A local energy with a node for a sextic potential on the line

(a) A particle on the line has H = −d²/dx² + V with V = x⁶ (ħ²/2m = 1). E₀ < E₁ < … are its levels among even states. Bound the excited level E₁.
(b) E₀ < E₁ < … are its levels among odd states. The rest is as in (a).

Bounds are rounded outwards (lower ones down, upper ones up). Gaps and percentages come from the rounded numbers as printed.

(a) By symmetry all formulas are written for x > 0.

Let ξ = P exp(−∫W dx) have one node in x > 0. States that vanish at ξ's node form a subspace of codimension one, on which Barta's argument works on each side, so E₁ ≥ inf U with U = Hξ/ξ = V + W′ − W² + (2WP′ − P″)/P. W is chosen to cancel the pole, and primes mean d/dx.

Take P = x² − 1/4 and W = 2x. Then
  2WP′ − P″ = 8x² − 2 = 8(x² − 1/4)
  V + W′ − W² = x⁶ − 4x² + 2
  U = x⁶ − 4x² + 10
  U − 55/8 = x⁶ − 4x² + 25/8 = x²(x² − 1)² + 2(x² − 5/4)² ≥ 0
so E₁ ≥ 55/8 > 6.87.

Upper bound. The eigenvalues of H on any two-dimensional subspace, its Ritz values, lie above E₀ and E₁ in turn. Take φ = e^(−5x²/4) and the orthogonal χ = (x² − 1/5)φ. Matrix elements are taken as (g, Hh) = ∫(g′h′ + Vgh). Averaging over the normalized φ², ⟨xⁿ⁺²⟩/⟨xⁿ⟩ = (n + 1)/5, so ⟨x²⟩ = 1/5, ⟨x⁴⟩ = 3/25, ⟨x⁶⟩ = 3/25, ⟨x⁸⟩ = 21/125 and ⟨x¹⁰⟩ = 189/625. Then
  (φ, Hφ) = ⟨x⁶ + 25x²/4⟩ = 3/25 + 5/4 = 137/100
  (φ, Hχ) = ⟨x⁸ − x⁶/5 + 25x⁴/4 − 25x²/4⟩ = 21/125 − 3/125 + 3/4 − 5/4 = −89/250
  (χ, Hχ) = ⟨x¹⁰ − 2x⁸/5 + 629x⁶/100 − 25x⁴/2 + 25x²/4⟩ = 189/625 − 42/625 + 1887/2500 − 3/2 + 5/4 = 37/50
  ‖χ‖² = ⟨x⁴ − 2x²/5 + 1/25⟩ = 3/25 − 2/25 + 1/25 = 2/25
The Ritz values solve (E − 137/100)(E − 37/4) = 7921/5000, so E₀ ≤ 531/100 − √((197/50)² + 7921/5000) < 1.18 and E₁ ≤ 531/100 + √((197/50)² + 7921/5000) < 9.45.

So 6.87 ≤ E₁ ≤ 9.45, a gap of 33% of the spacing E₁ − E₀ (7.93). Numerically (uncertified) E₁ ≈ 9.073. On the same scale the lower bound misses it by 28%, and the upper by 4.8%.

(b) Writing ψ = xf(|x|) makes f a radial function in 3 dimensions, with ∇²f = f″ + 2f′/x and weight x². Below, x stands for |x|.

States that vanish at ξ's node form a subspace of codimension one, on which Barta's argument works on each side, so E₁ ≥ inf U with U = Hξ/ξ = V + div W − W² + (2WP′ − ∇²P)/P and div W = W′ + 2W/x.

Take P = x² − 2/3 and W = 9x/4. Then
  2WP′ − ∇²P = 9x² − 6 = 9(x² − 2/3)
  V + div W − W² = x⁶ − 81x²/16 + 27/4
  U = x⁶ − 81x²/16 + 63/4
  U − 34/3 = x⁶ − 81x²/16 + 53/12 = x²(x² − 5/4)² + (159/64)(x² − 4/3)² + x⁴/64 ≥ 0
so E₁ ≥ 34/3 > 11.33.

Take P = x² − 2/3 and W = 7x³/12 + 67x/36. Then
  2WP′ − ∇²P = 7x⁴/3 + 67x²/9 − 6 = (7x²/3 + 9)(x² − 2/3)
  V + div W − W² = 95x⁶/144 − 469x⁴/216 − 709x²/1296 + 67/12
  U = 95x⁶/144 − 469x⁴/216 + 2315x²/1296 + 175/12
  U − 233/16 = (95/144)x²(x² − 5/3)² + (1/36)(x² − 5/6)² + 1/648 ≥ 0
so E₁ ≥ 233/16 > 14.56.

Upper bound. Take φ = e^(−3x²/2) and the orthogonal χ = (x² − 1/2)φ. Averaging over the normalized φ², ⟨xⁿ⁺²⟩/⟨xⁿ⟩ = (n + 3)/6, so ⟨x²⟩ = 1/2, ⟨x⁴⟩ = 5/12, ⟨x⁶⟩ = 35/72, ⟨x⁸⟩ = 35/48 and ⟨x¹⁰⟩ = 385/288. Then
  (φ, Hφ) = ⟨x⁶ + 9x²⟩ = 35/72 + 9/2 = 359/72
  (φ, Hχ) = ⟨x⁸ − x⁶/2 + 9x⁴ − 21x²/2⟩ = 35/48 − 35/144 + 15/4 − 21/4 = −73/72
  (χ, Hχ) = ⟨x¹⁰ − x⁸ + 37x⁶/4 − 21x⁴ + 49x²/4⟩ = 385/288 − 35/48 + 1295/288 − 35/4 + 49/8 = 119/48
  ‖χ‖² = ⟨x⁴ − x² + 1/4⟩ = 5/12 − 1/2 + 1/4 = 1/6
The Ritz values solve (E − 359/72)(E − 119/8) = 5329/864, so E₀ ≤ 715/72 − √((89/18)² + 5329/864) < 4.40 and E₁ ≤ 715/72 + √((89/18)² + 5329/864) < 15.47.

So 14.56 ≤ E₁ ≤ 15.47, a gap of 8.6% of the spacing E₁ − E₀ (10.6). Numerically (uncertified) E₁ ≈ 14.935. On the same scale the lower bounds 11.33 and 14.56 miss it by 34% and 3.5%, and the upper by 5.0%.